The equation of state of the spinless t–V model on a branched chain with five sites per cell

Spinless fermions move on an infinite one-dimensional lattice with sites A, B, C, D and E in each cell. Each cell's bonds, with the far end's cell offset in brackets, are of four types:
  α: A–D
  β: B–C, C–E
  γ: C–D
  δ: B–E(1)
Coordination numbers are 1 for A, 2 for B, D and E, and 3 for C.

  H = Σ_bonds [−t T_ij + V n_i n_j],

with T_ij = c†_i c_j + h.c. and n_i = c†_i c_i. Here t = 1 and V = 3. Let e(n) be the ground-state energy per site at n fermions per site. What do bounds on it prove about the chemical potential, the charge gap at n = 1/5 and phase separation?

Bounds are rounded outwards (lower ones down, upper ones up). Percentages come from the printed numbers.

Lower bounds come from Anderson's argument. In a symmetry-averaged state equivalent terms have equal means, so one cell of H − μ Σ n_i has the same mean as any cluster operator h with the same total coefficient for each type of term. That mean is at least the lowest level of h over all particle numbers. The equivalent sites are B ~ E. The coefficients are optimized on the sites A0 B0 C0 D0 E0 E1, and then on B0 C0 A1 B1 C1 D1 E1 A2 B2 C2 D2 E2 E3, in 2 s a point. Sites are named by position, so B1 is site B of cell 1. Upper bounds are from matrix-product states of bond dimension up to 56. The gap between the two is given relative to the energy that the upper bound gains over uncorrelated sites, filled at random.

At n = 1/5, with sites numbered from 1 as listed, the coefficients on six sites, at μ = −0.75, round to
  h = −T_14 − 1.43 T_23 − 0.57 T_35 − T_34 − T_26 + 3 n_1 n_4 + 3.82 n_2 n_3 + 2.18 n_3 n_5 + 3 n_3 n_4 + 3 n_2 n_6 + 0.75 n_1 + 1.59 n_2 − 0.32 n_5 + 0.23 n_6 + 0.75 n_3 + 0.75 n_4.
With 0, 1, 2, … fermions the lowest levels are about 0.00, −1.235, −1.239, −1.237, 1.88, 7.85, 18.75. The proved minimum gives e ≥ [−1.2388 − 0.75]/5 ≥ −0.3978. A separate certificate, not shown, has less rounded coefficients, and its own minimum over all particle numbers gives −0.3971.

The table's other lower bounds, including all those on 13 sites, come from separate certificates that are not shown. Unless stated otherwise, what follows uses the better lower bound in each row. Each certificate holds at every density, as a line of slope μ below e(n).
n | lower bound, 6 sites | lower bound, 13 sites | upper bound | uncorrelated sites | gap | the better bound's line
1/10 | −0.2215 | −0.2157 | −0.2126 | 0.0300 | 1.3% | −0.0188 − 1.969n
1/5 | −0.3971 | −0.3823 | −0.3814 | 0.1200 | 0.18% | −0.1833 − 0.995n
3/10 | −0.4619 | −0.4429 | −0.4375 | 0.2700 | 0.76% | −0.2716 − 0.571n
2/5 | −0.5145 | −0.4948 | −0.4921 | 0.4800 | 0.28% | −0.5168 + 0.055n
1/2 | −0.4059 | −0.3432 | −0.3321 | 0.7500 | 1.0% | −1.8257 + 2.965n
3/5 | 0.0035 | 0.0343 | 0.0393 | 1.0800 | 0.48% | −2.6531 + 4.479n
4/5 | 1.0356 | 1.0379 | 1.0381 | 1.9200 | 0.023% | −5.2373 + 7.844n
Exactly, e(0) = 0 and e(1) = 3.

Since e is convex, its slopes on either side of n lie between those of any chords to a lower and a higher density. The best chords give:
  n = 1/10: μ ≥ (−0.2157 − 0)/0.1 ≥ −2.16 and μ ≤ (−0.3814 + 0.2157)/0.1 ≤ −1.65
  n = 1/5: μ ≥ (−0.3823 + 0.2126)/0.1 ≥ −1.70 and μ ≤ (−0.4375 + 0.3823)/0.1 ≤ −0.55
  n = 3/10: μ ≥ (−0.4429 + 0.3814)/0.1 ≥ −0.62 and μ ≤ (−0.4921 + 0.4429)/0.1 ≤ −0.49
  n = 2/5: μ ≥ (−0.4948 + 0.3814)/0.2 ≥ −0.57 and μ ≤ (−0.3321 + 0.4948)/0.1 ≤ 1.63
  n = 1/2: μ ≥ (−0.3432 + 0.4921)/0.1 ≥ 1.48 and μ ≤ (0.0393 + 0.3432)/0.1 ≤ 3.83
  n = 3/5: μ ≥ (0.0343 + 0.3321)/0.1 ≥ 3.66 and μ ≤ (1.0381 − 0.0343)/0.2 ≤ 5.02
  n = 4/5: μ ≥ (1.0379 − 0.0393)/0.2 ≥ 4.99 and μ ≤ (3 − 1.0379)/0.2 ≤ 9.82
The charge gap at n = 1/5, the jump of the slope, is at most −0.55 + 1.70 = 1.15. Chords cannot show that it is positive.

If two densities coexist, e is linear between them. That rules out these pairs, and any that enclose them:
  0 and 1/5: mixed with weights 1/2 and 1/2, they have energy at least −0.1912, but e(1/10) ≤ −0.2126;
  1/10 and 3/10: mixed with weights 1/2 and 1/2, they have energy at least −0.3293, but e(1/5) ≤ −0.3814;
  3/10 and 1/2: mixed with weights 1/2 and 1/2, they have energy at least −0.3931, but e(2/5) ≤ −0.4921;
  2/5 and 3/5: mixed with weights 1/2 and 1/2, they have energy at least −0.2303, but e(1/2) ≤ −0.3321;
  1/2 and 4/5: mixed with weights 2/3 and 1/3, they have energy at least 0.1171, but e(3/5) ≤ 0.0393;
  3/5 and 1: mixed with weights 1/2 and 1/2, they have energy at least 1.5171, but e(4/5) ≤ 1.0381.

At a given μ the density minimizes e − μn. A line a + sn and a trial value Φ of e − μn then require a + (s − μ)n ≤ Φ.
  At μ = 0 the state with n = 2/5 reaches −0.4921, so n ≥ (−0.4921 + 0.2716)/(−0.571) ≥ 0.38 and n ≤ (−0.4921 + 0.5168)/0.055 ≤ 0.45.
  At μ = 2 the state with n = 1/2 reaches −1.3321, so n ≥ (−1.3321 + 0.5168)/(0.055 − 2) ≥ 0.41 and n ≤ (−1.3321 + 1.8257)/(2.965 − 2) ≤ 0.52.
  At μ = 4 the state with n = 3/5 reaches −2.3607, so n ≥ (−2.3607 + 1.8257)/(2.965 − 4) ≥ 0.51 and n ≤ (−2.3607 + 2.6531)/(4.479 − 4) ≤ 0.62.
  At μ = 6 the state with n = 4/5 reaches −3.7619, so n ≥ (−3.7619 + 2.6531)/(4.479 − 6) ≥ 0.72 and n ≤ (−3.7619 + 5.2373)/(7.844 − 6) ≤ 0.81.